Covering a molecule with small reduced density matrices: 7 electrons in 6 orbitals of the radical [C]#COC with its C1–C2 bond stretched to 1.75 Å

The radical C₃H₃O (SMILES [C]#COC, with its heavy atoms numbered from the left), with its C1–C2 bond stretched from 1.23 to 1.75 Å. We keep 7 electrons in 6 localized ROHF/cc-pVDZ orbitals of the doublet, and freeze the other 22. Filled in the mean field: 1 = s(C1), 2 = σ(C1–C2), 3 = π(C1–C2). Half filled: 4 = p(C1). Empty: 5 = π*(C1–C2), 6 = σ*(C1–C2).

H = Σ h_pq E_pq + ½ Σ (pq|rs)(E_pq E_rs − δ_qr E_ps), where E_pq = a_p†a_q + b_p†b_q, and a and b annihilate up and down electrons. Our bounds are for this finite model, defined by these rounded integrals, with h_pq = h_qp, (pq|rs) = (qp|rs) = (rs|pq) and all others zero. Repulsion integrals under 5 were replaced by their mean field. All energies are in millihartree.
h11 = −3038, h22 = −3240, h33 = −2615, h44 = −2768, h55 = −2657, h66 = −2812, h12 = −220, h13 = 2, h14 = 15, h16 = −180, h24 = 36, h26 = −102, h35 = −142, h46 = −6, h56 = −11
(11|11) = 597, (11|22) = 352, (11|33) = 338, (11|44) = 519, (11|55) = 468, (11|66) = 519, (22|22) = 610, (22|33) = 464, (22|44) = 386, (22|55) = 428, (22|66) = 504, (33|33) = 427, (33|44) = 347, (33|55) = 408, (33|66) = 412, (44|44) = 521, (44|55) = 435, (44|66) = 496, (55|55) = 474, (55|66) = 482, (66|66) = 599
(12|12) = 18, (13|13) = 31, (14|14) = 98, (15|15) = 79, (16|16) = 78, (23|23) = 66, (24|24) = 23, (25|25) = 27, (26|26) = 114, (34|34) = 11, (35|35) = 131, (36|36) = 22, (45|45) = 18, (46|46) = 28, (56|56) = 32
(11|14) = 8, (11|16) = −35, (11|24) = −12, (11|26) = 104, (11|35) = 131, (11|56) = 5, (22|12) = 28, (22|14) = −8, (22|16) = 71, (22|26) = −75, (22|35) = −69, (33|12) = 14, (33|14) = −7, (33|16) = 43, (33|26) = −43, (33|35) = −52, (44|12) = 21, (44|14) = 7, (44|16) = 21, (44|24) = −11, (44|26) = 78, (44|35) = 91, (55|12) = 12, (55|16) = 23, (55|24) = −6, (55|26) = 24, (55|35) = 39, (66|12) = 28, (66|14) = 5, (66|16) = 41, (66|24) = −6, (66|26) = 57, (66|35) = 55
(12|16) = 33, (12|26) = 14, (12|35) = 8, (13|15) = 48, (13|23) = 10, (13|25) = 5, (13|36) = 9, (13|56) = 10, (14|24) = 18, (14|26) = 6, (14|35) = 8, (14|46) = 21, (15|23) = 21, (15|36) = 8, (15|56) = 17, (16|35) = −14, (23|25) = −30, (23|36) = −17, (23|56) = 35, (24|26) = −8, (24|35) = −6, (24|46) = 14, (25|36) = 22, (25|56) = −7, (26|35) = 98, (34|45) = 11

We want to raise a lower bound on the energy E of the lowest doublet by treating small clusters of orbitals exactly. Which clusters should they be, and how much does it matter that they agree where they overlap? The variational 2-RDM (two-electron reduced density matrix) lower bound, or bootstrap, is a semidefinite program. Its unknowns are the one- and two-body moments (expectation values), and it minimizes ⟨H⟩ under conditions that the true state meets. The moments that it finds, the minimizer, need not be those of any state. They can be taken real, and averaged over spin rotations. For an open shell, averaging over rotations makes the program smaller but the bound weaker. We start with the sum rules ⟨N⟩ = 7, ⟨E_pq N⟩ = 7⟨E_pq⟩ and ⟨S²⟩ = ¾, and with ⟨O†O⟩ ≥ 0 for every O that removes two electrons (the P condition), adds two (Q) or moves one (G). At each step we try several further conditions, and keep the cheapest that gains at least three quarters as much as the best.

For orbital 1, say, n1 = E11, m1 = 2 − n1, q1 = n1 − 1, S1 is its spin, and z1, s1 and d1 project on zero, single and double occupation. A configuration lists the number of electrons in each orbital. The upper bound comes from a trial state, here the lowest doublet eigenvector, at −12241.841. Its main configurations, with their weights rounded down, are 222100 89.1%, 220120 4.7%, 221110 2.0%, 211111 1.7%, 022120 0.46%, 202102 0.40%. Numbers are computed in floating point unless they are called proved. Proved bounds are rounded outwards. Unproved energies and gains can be off by 1 in their last digit, as we round them so that they add up. Working uses the printed numbers, an expectation value given without working uses the unrounded moments, and a 0 may be a small number rounded.

Step 1. P, Q and G give −12255.731, which leaves a gap of 13.890. We show a few of the moments, rounded, in units of 10⁻³. We mostly pick ones that differ a lot from the trial state's, or that a test below depends on.
moment | meaning | trial state | minimizer
m1 | holes in s(C1) | 24 | 42
n5 | electrons in π*(C1–C2) | 154 | 186
m1n6 | holes in s(C1) times electrons in σ*(C1–C2) | 23 | 56
m3n5 | holes in π(C1–C2) times electrons in π*(C1–C2) | 242 | 301
E53² | a pair from π(C1–C2) to π*(C1–C2) | −419 | −457
E43E54 | electrons from π(C1–C2) to p(C1) and from p(C1) to π*(C1–C2) | −209 | −335
E52E63 | electrons from σ(C1–C2) to π*(C1–C2) and from π(C1–C2) to σ*(C1–C2) | 22 | −7
Against the trial state, the minimizer changes the terms of H that move no electrons by +18.13. Among the others, it saves most on moving two electrons from σ(C1–C2) and π(C1–C2) to π*(C1–C2) and σ*(C1–C2) (−5.62), then a pair from π(C1–C2) to π*(C1–C2) (−4.92), then an electron from π(C1–C2) to π*(C1–C2) (−4.91).

Erdahl's T1 condition is ⟨O†O + OO†⟩ ≥ 0 for any sum O of products of three annihilators. The three-body terms cancel. T2 is like T1, but for products of a creator followed by two annihilators. The negative eigenvalues of the whole T1 matrix, over spin orbitals, add up to −258 in those units, with most weight on products of the orbitals 345 (17%), 156 (7%), 355 (7%) and 126 (6%). Those of T2 add up to −1419, led by 3†35 (6%), 5†45 (5%), 5†35 (5%) and 3†34 (5%).

To find the numbered tests, we scan thousands of simple inequalities at the minimizer, and pick a few that it breaks, favouring short ones with a large estimated gain.

(1) This tests the amplitude for moving an electron from π(C1–C2) to π*(C1–C2) with the T2 operators u = E45a3, v = E43a5 and w = E45a5, writing (u,v) for ⟨u†v + vu†⟩.
(u,u) = ⟨½ m3 + ½ n5 + ½ m3q4 − ½ m3n5 − ½ q4n5 − 2 S4·S5⟩ = ½(160) + ½(186) + ½(1) − ½(301) − ½(5) − 2(11) = −1.5, which is already impossible
(v,v) = ⟨½ m3 + ½ n5 + ½ m3q4 − ½ m3n5 − ½ q4n5 − 2 S3·S4⟩ = ½(160) + ½(186) + ½(1) − ½(301) − ½(5) − 2(−25) = 70.5
(w,w) = ⟨½ + ½ q4 − ½ n5 + d5 − ½ q4n5⟩ = 500 + ½(2) − ½(186) + 74 − ½(5) = 479.5
(u,v) = ⟨−¼ m3 − ¼ n5 − ¼ m3q4 + ¼ m3n5 + ¼ q4n5 + S3·S4 − S3·S5 + S4·S5⟩ = −¼(160) − ¼(186) − ¼(1) + ¼(301) + ¼(5) + (−25) − (−11) + 11 = −13.25
(u,w) = ⟨−½ E53 + ½ E53n5 − ½ E53q4 − ½ E43E54⟩ = −½(80) + ½(−30) − ½(−1) − ½(−335) = 113
(v,w) = ⟨½ E53n5 + ½ E43E54⟩ = ½(−30) + ½(−335) = −182.5
For O = 2u − v − w, (O,O) = 4(−1.5) + 70.5 + 479.5 − 4(−13.25) − 4(113) + 2(−182.5) = −220, which is impossible. The trial state gives 239.

We can ask that a few orbitals have a positive reduced density matrix, with only the electron numbers and spins that the other orbitals can complete. Its higher moments are new unknowns, shared with any other condition on those orbitals.
A condition's cost is its number of Lagrange multipliers: one for an equation or inequality, and r(r + 1)/2 for each spin block with r rows, which makes 2034 for P, Q and G. Its least eigenvalue is that of its matrix at the current minimizer, in the moments' units, with a row for each distinct product of operators. Its gain is the rise in the bound when we add it and solve again. A density matrix has a row for each allowed state. Higher moments are chosen to make the least eigenvalue as large as possible, even where kept conditions share them.
We rank the small sets of orbitals by an estimate of their gain, and try the leading ones and a few others.
condition | cost | least eigenvalue | gain
density matrix of {1,2,6} | 104 | −0.42 | 2.010
density matrix of {1,4,6} | 104 | −0.76 | 1.102
density matrix of {3,4,5} | 104 | −2.8 | 1.797
density matrix of {3,4,6} | 104 | −0.64 | 0.291
We keep the density matrix of {1,2,6}, and the gap falls to 11.880.

T2′ extends T2 by letting each of its two squares add its own single annihilators, on any of the same orbitals, to O. Braces limit O to some orbitals. Doublet or quartet limits O to that spin. Three-positivity is ⟨O†O⟩ ≥ 0 for every O with terms of degree one and three, with the three-body moments as new unknowns.
How much of that density matrix was needed? Each of these follows from it, and is tried in its place.
condition | cost | least eigenvalue | gain | part of its gain
T1 on {1,2,6} | 37 | −3.7 | 0.546 | 27%
quartet T2 on {1,2,6} | 45 | −2.5 | 0.311 | 15%
density matrices of {1,2}, {1,6} and {2,6} | 45 | −0.46 | 0.028 | 1%
T2′ on {1,2,6} | 606 | −3.9 | 1.442 | 72%
T1 on {1,2,6} plus T2′ on {1,2,6} | 643 | – | 1.515 | 75%
three-positivity on {1,2,6} | 1094 | −3.6 | 1.888 | 94%

Step 2. The unit is now 10⁻⁴.
moment | meaning | trial state | minimizer
z2 | σ(C1–C2) empty | 51 | 83
S2·S4 | spin correlation of σ(C1–C2) and p(C1) | −5 | 54
S4·S5 | spin correlation of p(C1) and π*(C1–C2) | 27 | 105
E53² | a pair from π(C1–C2) to π*(C1–C2) | −4191 | −4571
E43E54 | electrons from π(C1–C2) to p(C1) and from p(C1) to π*(C1–C2) | −2090 | −3318

(2) This tests the amplitude for moving an electron from π(C1–C2) to π*(C1–C2) with the T2 operators u = E45a3, v = E43a3 and w = E45a5.
(u,u) = ⟨½ m3 + ½ n5 + ½ m3q4 − ½ m3n5 − ½ q4n5 − 2 S4·S5⟩ = −51, which is already impossible
(v,v) = ⟨½ − ½ m3 − ½ q4 + z3 + ½ m3q4⟩ = 4791
(w,w) = ⟨½ + ½ q4 − ½ n5 + d5 − ½ q4n5⟩ = 4858
(u,v) = ⟨½ E53 − ½ E53m3 + ½ E43E54⟩ = −1095
(u,w) = ⟨−½ E53 + ½ E53n5 − ½ E53q4 − ½ E43E54⟩ = 1105
(v,w) = ⟨½ E53²⟩ = −2286
For O = 5u + v − w, (O,O) = 25(−51) + 4791 + 4858 + 10(−1095) − 10(1105) − 2(−2286) = −9054, which is impossible. The trial state gives 9208.

(3) The spin of σ(C1–C2) can't pair fully with π(C1–C2) and σ*(C1–C2) at once. They have spin j ≤ 1, and its product with a spin ½ is at least −(j + 1)/2. So S2·(S3 + S6) ≥ −s2.
⟨s2 + S2·S3 + S2·S6⟩ = 202 + (−124) + (−115) = −37, which is impossible. The trial state gives 24.5.

An independent density matrix keeps its higher moments to itself, which matters only if it has two or more orbitals in common with another.
condition | cost | least eigenvalue | gain if independent | gain
density matrix of {1,3,5} | 104 | −5.8 | – | 0.596
density matrix of {1,4,6} | 104 | −8.1 | 1.283 | 1.364
density matrix of {2,3,6} | 104 | −2.9 | 0.298 | 0.472
density matrix of {2,5,6} | 104 | −1.6 | 0.090 | 0.215
density matrix of {3,4,5} | 104 | −28 | – | 1.602
We keep the density matrix of {3,4,5}, and the gap falls to 10.278.

Step 3.
moment | meaning | trial state | minimizer
d6 | σ*(C1–C2) doubly occupied | 96 | 185
s4 | p(C1) singly occupied | 9995 | 9886
S2·S4 | spin correlation of σ(C1–C2) and p(C1) | −5 | 59
S3·S6 | spin correlation of π(C1–C2) and σ*(C1–C2) | 36 | 77
E52E63 | electrons from σ(C1–C2) to π*(C1–C2) and from π(C1–C2) to σ*(C1–C2) | 225 | −175

The negative eigenvalues of T1 add up to −1693, led by 246 (11%), 156 (10%), 146 (8%) and 355 (7%). Those of T2 add up to −9269, led by 3†16 (5%), 5†16 (4%), 6†56 (3%) and 6†36 (3%).

(4) The spin of π(C1–C2) can couple to σ*(C1–C2) only while that holds one electron, and S3·S6 is −¾ in a singlet and ¼ in a triplet. So S3·S6 ≤ ¼ s6.
⟨¼ s6 − S3·S6⟩ = ¼(196) − 77 = −28, which is impossible. The trial state gives 24.1.

condition | cost | least eigenvalue | gain if independent | gain
density matrix of {3,6} | 15 | −14 | – | 0.088
density matrix of {1,3,5} | 104 | −4.7 | 0.674 | 0.679
density matrix of {1,4,6} | 104 | −9.0 | 1.621 | 1.658
density matrix of {2,3,5} | 104 | −2.2 | 0.115 | 0.126
density matrix of {2,4,6} | 104 | −7.2 | 0.615 | 0.619
We keep the density matrix of {1,4,6}, and the gap falls to 8.620.

Step 4.
moment | meaning | trial state | minimizer
q4 | excess electrons in p(C1) | 5 | 120
s4 | p(C1) singly occupied | 9995 | 9863
m1m3 | holes in s(C1) times holes in π(C1–C2) | 58 | 301
m1n6 | holes in s(C1) times electrons in σ*(C1–C2) | 227 | 457
E62E53 | electrons from σ(C1–C2) to σ*(C1–C2) and from π(C1–C2) to π*(C1–C2) | −2264 | −2531
Against the trial state, the minimizer changes the terms of H that move no electrons by +11.48. Among the others, it saves most on moving two electrons from σ(C1–C2) and π(C1–C2) to π*(C1–C2) and σ*(C1–C2) (−6.28), then a pair from σ(C1–C2) to σ*(C1–C2) (−2.80), then a pair from s(C1) to σ*(C1–C2) (−2.55).

(5) This tests the amplitude for moving a pair from s(C1) to π(C1–C2) with the T2 operators u = E36a1, v = E13a6 and w = E16a3.
(u,u) = ⟨m1 − ½ m1m3 − ½ m1n6 + ½ m3n6 − 2 S3·S6⟩ = 34
(v,v) = ⟨m3 − ½ m1m3 + ½ m1n6 − ½ m3n6 − 2 S1·S3⟩ = 1411
(w,w) = ⟨m3 − ½ m1m3 + ½ m1n6 − ½ m3n6 − 2 S1·S6⟩ = 1474
(u,v) = ⟨−½ E31²⟩ = −212
(u,w) = ⟨−½ E31²⟩ = −212
(v,w) = ⟨−½ m3 + ¼ m1m3 − ¼ m1n6 + ¼ m3n6 + S1·S3 + S1·S6 − S3·S6⟩ = −796
For O = 3u + v + w, (O,O) = 9(34) + 1411 + 1474 + 6(−212) + 6(−212) + 2(−796) = −945, which is impossible. The trial state gives 921.

condition | cost | least eigenvalue | gain if independent | gain
density matrix of {1,3,4} | 104 | −1.6 | 0.112 | 0.173
density matrix of {1,3,5} | 104 | −5.2 | 0.655 | 0.656
density matrix of {1,3,6} | 104 | −4.9 | 0.533 | 0.548
density matrix of {2,4,6} | 104 | −5.7 | 0.324 | 0.340
We keep the density matrix of {1,3,5}, and the gap falls to 7.964.

Step 5.
moment | meaning | trial state | minimizer
q4 | excess electrons in p(C1) | 5 | 98
s4 | p(C1) singly occupied | 9995 | 9881
z2 | σ(C1–C2) empty | 51 | 96
S2·S5 | spin correlation of σ(C1–C2) and π*(C1–C2) | 41 | 68
E52E63 | electrons from σ(C1–C2) to π*(C1–C2) and from π(C1–C2) to σ*(C1–C2) | 225 | −32

The negative eigenvalues of T1 add up to −1246, led by 136 (11%), 156 (8%), 126 (8%) and 246 (7%). Those of T2 add up to −7213, led by 5†16 (4%), 3†16 (4%), 5†36 (3%) and 6†36 (3%).

(6) W = 3 S2·S6 − 5 S2·S5 vanishes unless σ(C1–C2) has an unpaired electron. If only orbital 6 has one too, W ≥ −9/4, and if only 5 has, W ≥ −5/4. If both have, W is −½ in the quartet and −3 or 4 in the doublets. So W ≥ −3 s2.
⟨3 s2 + 3 S2·S6 − 5 S2·S5⟩ = 3(189) + 3(−117) − 5(68) = −124, which is impossible. The trial state gives 80.

condition | cost | least eigenvalue | gain if independent | gain
density matrix of {1,2,5} | 104 | −3.2 | 0.175 | 0.204
density matrix of {1,3,6} | 104 | −4.7 | 0.181 | 0.215
density matrix of {2,3,6} | 104 | −4.1 | 0.418 | 0.533
density matrix of {2,4,6} | 104 | −5.1 | 0.273 | 0.291
density matrix of {2,5,6} | 104 | −3.2 | 0.133 | 0.203
density matrix of {3,4,6} | 104 | −5.3 | 0.134 | 0.203
We keep the density matrix of {2,3,6}, and the gap falls to 7.431.

These five additions cost 520. Leaving out each addition in turn would lose 3.131, 2.108, 1.433, 0.677 and 0.533. For comparison, P, Q and G would leave 6.411 with the density matrices of all triples at a cost of 2080, or 6.757 with all of T1 at a cost of 2695, or 0.792 with all of T2′ at a cost of 30201.

For the member of the multiplet with Sz = S, which S₊ annihilates, instead of the average over rotations, P, Q and G alone would cost 5772 and leave an energy gap of 7.793.

For the conditions that we kept, the Lagrange multipliers write H as a constant plus terms with nonnegative expectation values (a sum-of-squares certificate, too long to print). Rounding them and the trial state, checking in exact arithmetic and rounding the result outwards proves −12249.273 ≤ E ≤ −12241.841.
Evaluating the certificate in the trial state shows where the remaining gap is, rounded so as to add up: 0.074 in P, 1.843 in Q, 3.589 in G, 0.642 in the density matrix of {1,2,6}, 0.263 in the density matrix of {3,4,5}, 0.523 in the density matrix of {1,4,6}, 0.199 in the density matrix of {1,3,5} and 0.298 in the density matrix of {2,3,6}.